Ising model on the Cairo pentagonal lattice, with J₁, J₂, J₆ and h

The infinite Cairo pentagonal lattice has sites (0,0), (4,4) of type A and (1,−3), (−3,−1), (3,1), (−1,3) of type B, repeated with periods (8,0) and (0,8), with metric R² = x² + y². Each site has a spin σ = ±1, and H = Σ J σᵢσⱼ − Σ h σᵢ, counting each pair once, with couplings labelled by symmetry class.

class | R² | example | pairs per site
1 | 8 | (5,−1) to (3,1), B–B | 1/3
2 | 10 | (0,0) to (3,1), A–B | 4/3
6 | 40 | (−3,−1) to (3,1), B–B | 2/3

Bound the ground-state energy per site, E₀, for (J₁, J₂, J₆, h) = (−12, 5, 6, 1), (8, 5, 2, 5), (3, −2, 1, 1), (3, 2, 1, 1), (8, −4, 1, 1) and (3, 1, −1, 1).

With spatial averages M = ⟨σ⟩ and C = ⟨σᵢσⱼ⟩, the energy per site is E = (1/3)J₁C₁ + (4/3)J₂C₂ + (2/3)J₆C₆ − (1/3)hM_A − (2/3)hM_B. An inequality that holds in every state of a small cluster can be averaged over all the cluster's symmetry images. That makes it a linear constraint on these moments in any configuration, periodic or not. Below, a, b, c, … are the values on a cluster's sites, in order, and brackets give the classes of their pairs. Each step adds a constraint that the last optimum violates, and minimizes E again. The steps were picked from a wider search, with the final certificate known.

For (−12, 5, 6, 1), E = −(1/3)M_A − (2/3)M_B − 4C₁ + (20/3)C₂ + 4C₆. Term by term, E ≥ −47/3 at the moments (M_A, M_B, C₁, C₂, C₆) = (1, 1, 1, −1, −1).
On the pair a (−3,−1), b (3,1) [types BB; in class 6], L₁ = ⟨(1−a)(1−b)⟩ = 1 − 2M_B + C₆ ≥ 0. It was −2 at the last optimum; now linear programming gives E ≥ −15 at (1, 0, 1, −1, −1).
On (0,0), (3,1) [types AB; in class 2], L₂ = ⟨(1−a)(1−b)⟩ = 1 − M_A − M_B + C₂ ≥ 0. It was −1; now E ≥ −44/3 at (0, 0, 1, −1, −1).
On the straight row a (−3,−1), b (0,0), c (3,1) [types BAB; ab, bc in class 2; ac in 6], ⟨(a+b+c)²⟩ = 3 + 4C₂ + 2C₆ ≥ 1, as the sum is odd, so L₃ = 1 + 2C₂ + C₆ ≥ 0. It was −2; now E ≥ −25/3 at (1, 0, 1, 0, −1).
The certificate is E + 25/3 = (1/3)L₁ + (10/3)L₃ + (1/3)(1 − M_A) + 4(1 − C₁) + (1/3)(1 + C₆), in which no term is negative. From above, a search of periodic cells suggests σ = −1 only where x + y ≡ 2, 6, 12 mod 16 (12-site cell). Per cell 0 of 4, 8 of 16 and 8 of 8 pairs are antiparallel, which matches the optimum, so E₀ = −25/3.
Relative to the ordering energy (a uniformly random configuration’s energy minus this one’s), 25/3, the gap went 88%, 80%, 76%, 0, and dropping one constraint reopens it to 4.0% (L₁) or 76% (L₃). For general couplings the multipliers are h/3 on L₁, 2J₂/3 on L₃, h/3 on (1 − M_A), −J₁/3 on (1 − C₁) and (2J₆ − 2J₂ − h)/3 on (1 + C₆). Varying h alone, the proof holds for 0 ≤ h ≤ 2.

For (8, 5, 2, 5), E = −(5/3)M_A − (10/3)M_B + (8/3)C₁ + (20/3)C₂ + (4/3)C₆. With L₁ to L₃, E ≥ −29/3 at (−1, 1, −1, −1, 1).
On (5,−1), (3,1) [types BB; in class 1], L₄ = ⟨(1−a)(1−b)⟩ = 1 − 2M_B + C₁ ≥ 0. It was −2; now E ≥ −8 at (0, 0, −1, −1, 1).
On a (0,0), b (−1,3), c (1,5), d (4,4), e (3,1) [types ABBAB; bc in 1; ab, cd, de, ea in 2], one of a ≠ b, b ≠ c, c ≠ d, d ≠ e, e ≠ a must fail. Their failure rates obey 4(1 + C₂)/2 + (1 + C₁)/2 ≥ 1, or L₅ = 3 + C₁ + 4C₂ ≥ 0. It was −2; now E ≥ −41/6 at (1/2, 0, −1, −1/2, 0).
On (3,1), (−1,3), (1,5) [types BBB; bc in 1; ab, ac in a further class 3, with R² = 20], (b+c−a)² ≥ 1 gives 1 + C₁ − 2C₃ ≥ 0. On the centred square a (1,−3), b (−3,−1), c (0,0), d (3,1), e (−1,3) [types BBABB; ac, bc, cd, ce in 2; ab, ad, be, de in 3; ae, bd in 6], ⟨(a+b+2c+d+e−1)²⟩ = 9 − 4M_A − 8M_B + 16C₂ + 4C₆ + 8C₃ ≥ 1, so 2 − M_A − 2M_B + 4C₂ + C₆ + 2C₃ ≥ 0. Adding these two cancels C₃ and leaves L₆ = 3 − M_A − 2M_B + C₁ + 4C₂ + C₆ ≥ 0. It was −1/2; now E ≥ −37/6 at (1/2, 0, −1, −1/2, 1/2).
The certificate is E + 37/6 = (1/3)L₂ + (1/6)L₄ + (1/4)L₅ + (4/3)L₆ + (11/12)(1 + C₁). Take σ = −1 only at (7,−5), (5,−1), (0,0), (−5,1), (11,1), (7,3), (−12,4), (1,5), (−3,7), (1,13), with periods (8,8), (16,−16) (24-site cell). Per cell 8 of 8, 24 of 32 and 4 of 16 pairs are antiparallel, which matches the optimum, so E₀ = −37/6.
Relative to the ordering energy, 37/6, the gap went 57%, 30%, 11%, 0, and dropping one constraint reopens it to 2.7% (L₂), 2.7% (L₄), 2.7% (L₅) or 11% (L₆). As C₆ = 1/2 − L₂ − (1/2)L₄ − (3/4)L₅ + L₆ + (1/4)(1 + C₁), any configuration within ε of E₀ has 1/2 − 3ε ≤ C₆ ≤ 1/2 + (3/4)ε.

For (3, −2, 1, 1), E = −(1/3)M_A − (2/3)M_B + C₁ − (8/3)C₂ + (2/3)C₆. With L₁ to L₆, E ≥ −14/3 at (1, 0, −1, 1, −1).
On the sites of L₂, L₇ = ⟨(1−a)(1+b)⟩ = 1 − M_A + M_B − C₂ ≥ 0. It was −1; now E ≥ −13/3 at (0, 0, −1, 1, −1).
On the sites of L₃, (a−b+c)² ≥ 1 gives L₈ = 1 − 2C₂ + C₆ ≥ 0. It was −2; now E ≥ −3 at (0, 0, −1, 1, 1).
On a (4,4), b (3,1), c (0,0), d (−1,3), e (1,5) [types ABABB; de in 1; ab, bc, cd, ea in 2], one of a = b, b = c, c = d, d ≠ e, e = a must fail. Their failure rates obey 4(1 − C₂)/2 + (1 + C₁)/2 ≥ 1, or L₉ = 3 + C₁ − 4C₂ ≥ 0. It was −2; now E ≥ −5/2 at (1/2, 0, −1, 1/2, 0).
On (3,1), (−1,3), (1,5) [types BBB; bc in 1; ab, ac in 3], (b+c−a)² ≥ 1 gives 1 + C₁ − 2C₃ ≥ 0. On the centred square a (1,−3), b (−3,−1), c (0,0), d (3,1), e (−1,3) [types BBABB; ac, bc, cd, ce in 2; ab, ad, be, de in 3; ae, bd in 6], ⟨(a+b−2c+d+e+1)²⟩ = 9 − 4M_A + 8M_B − 16C₂ + 4C₆ + 8C₃ ≥ 1, so 2 − M_A + 2M_B − 4C₂ + C₆ + 2C₃ ≥ 0. Adding these two cancels C₃ and leaves L₁₀ = 3 − M_A + 2M_B + C₁ − 4C₂ + C₆ ≥ 0. It was −1/2; now E ≥ −12/5 at (3/5, 1/5, −3/5, 3/5, 1/5).
The certificate is E + 12/5 = (3/5)L₄ + (2/15)L₇ + (7/15)L₈ + (1/5)L₉ + (1/5)L₁₀. Take σ = −1 only where 4x + 3y ≡ 0, 5, 7, 11, 15, 20, 25, 29, 33, 35 mod 40 (30-site cell). Per cell 8 of 10, 8 of 40 and 8 of 20 pairs are antiparallel, which matches the optimum, so E₀ = −12/5.
Relative to the ordering energy, 12/5, the gap went 94%, 81%, 25%, 4.2%, 0, and dropping one constraint reopens it to 25% (L₄), 1.9% (L₇), 11% (L₈), 11% (L₉) or 4.2% (L₁₀). The simpler choice of σ = −1 only at (1,−3), (−3,−1), (0,0), (3,1), (4,4), (1,5), with periods (8,8), (8,−8) (12-site cell) has moments (0, 0, −1, 1/2, 0), so the certificate's nonzero term is L₇ = 1/2, and it lies (2/15)·(1/2) = 1/15 above the lower bound.

For (3, 2, 1, 1), E = −(1/3)M_A − (2/3)M_B + C₁ + (8/3)C₂ + (2/3)C₆. With L₁ to L₁₀, E ≥ −7/3 at (1, −1/2, −1, −1/2, 0).
The certificate is E + 7/3 = (1/3)L₃ + (1/6)L₅ + (1/3)L₆ + (1/2)(1 + C₁). Take σ = −1 only at (1,−3), (5,−1), (0,0), (−5,1), (4,4), (1,5), with periods (8,8), (8,−8) (12-site cell). Per cell 4 of 4, 12 of 16 and 4 of 8 pairs are antiparallel, and the moments are (0, 0, −1, −1/2, 0), so E₀ = −7/3.
Relative to the ordering energy, 7/3, dropping one constraint reopens the gap to 14% (L₃), 14% (L₅) or 7.1% (L₆). The simpler choice of σ = −1 only where x ≡ 3 mod 4 (6-site cell) has moments (1, 0, −1, 0, −1), so the certificate's nonzero term is L₅ = 2, and it lies (1/6)·2 = 1/3 above the lower bound.

For (8, −4, 1, 1), E = −(1/3)M_A − (2/3)M_B + (8/3)C₁ − (16/3)C₂ + (2/3)C₆. With L₁ to L₁₀, E ≥ −16/3 at (0, 0, −1, 1/2, 0).
The certificate is E + 16/3 = (2/3)L₄ + (1/3)L₈ + (5/6)L₉ + (1/3)L₁₀ + (5/6)(1 + C₁). Take σ = −1 only at (1,−3), (−3,−1), (0,0), (3,1), (4,4), (1,5), with periods (8,8), (8,−8) (12-site cell). Per cell 4 of 4, 4 of 16 and 4 of 8 pairs are antiparallel, which matches the optimum, so E₀ = −16/3.
Relative to the ordering energy, 16/3, dropping one constraint reopens the gap to 13% (L₄), 6.3% (L₈), 31% (L₉) or 3.1% (L₁₀). For general couplings the multipliers are 2h/3 on L₄, (2J₆ − h)/3 on L₈, (−2J₂ − 2J₆ − h)/6 on L₉, h/3 on L₁₀ and (2J₁ + 2J₂ + 2J₆ − 5h)/6 on (1 + C₁). Varying h alone, the proof holds for 0 ≤ h ≤ 2.

For (3, 1, −1, 1), E = −(1/3)M_A − (2/3)M_B + C₁ + (4/3)C₂ − (2/3)C₆. With L₁ to L₁₀, E ≥ −5/2 at (1/2, 0, −1, −1/2, 1).
The certificate is E + 5/2 = (1/3)L₂ + (1/6)L₄ + (1/4)L₅ + (7/12)(1 + C₁) + (2/3)(1 − C₆). Take σ = −1 only at (1,−3), (5,−1), (−5,1), (−1,3), (4,4), with periods (8,8), (8,−8) (12-site cell). Per cell 4 of 4, 12 of 16 and 0 of 8 pairs are antiparallel, which matches the optimum, so E₀ = −5/2.
Relative to the ordering energy, 5/2, dropping one constraint reopens the gap to 6.7% (L₂), 6.7% (L₄) or 6.7% (L₅). For general couplings the multipliers are h/3 on L₂, h/6 on L₄, (4J₂ − h)/12 on L₅, (4J₁ − 4J₂ − h)/12 on (1 + C₁) and −2J₆/3 on (1 − C₆). Varying h alone, the proof holds for 0 ≤ h ≤ 4. Above 4 the structure is beaten by σ = −1 only at (1,−3), (−3,−1), (3,1), (−1,3), with periods (8,8), (8,−8) (12-site cell), with moments (1, 0, −1, 0, 1).

The searches whose results were kept took 0.3 s.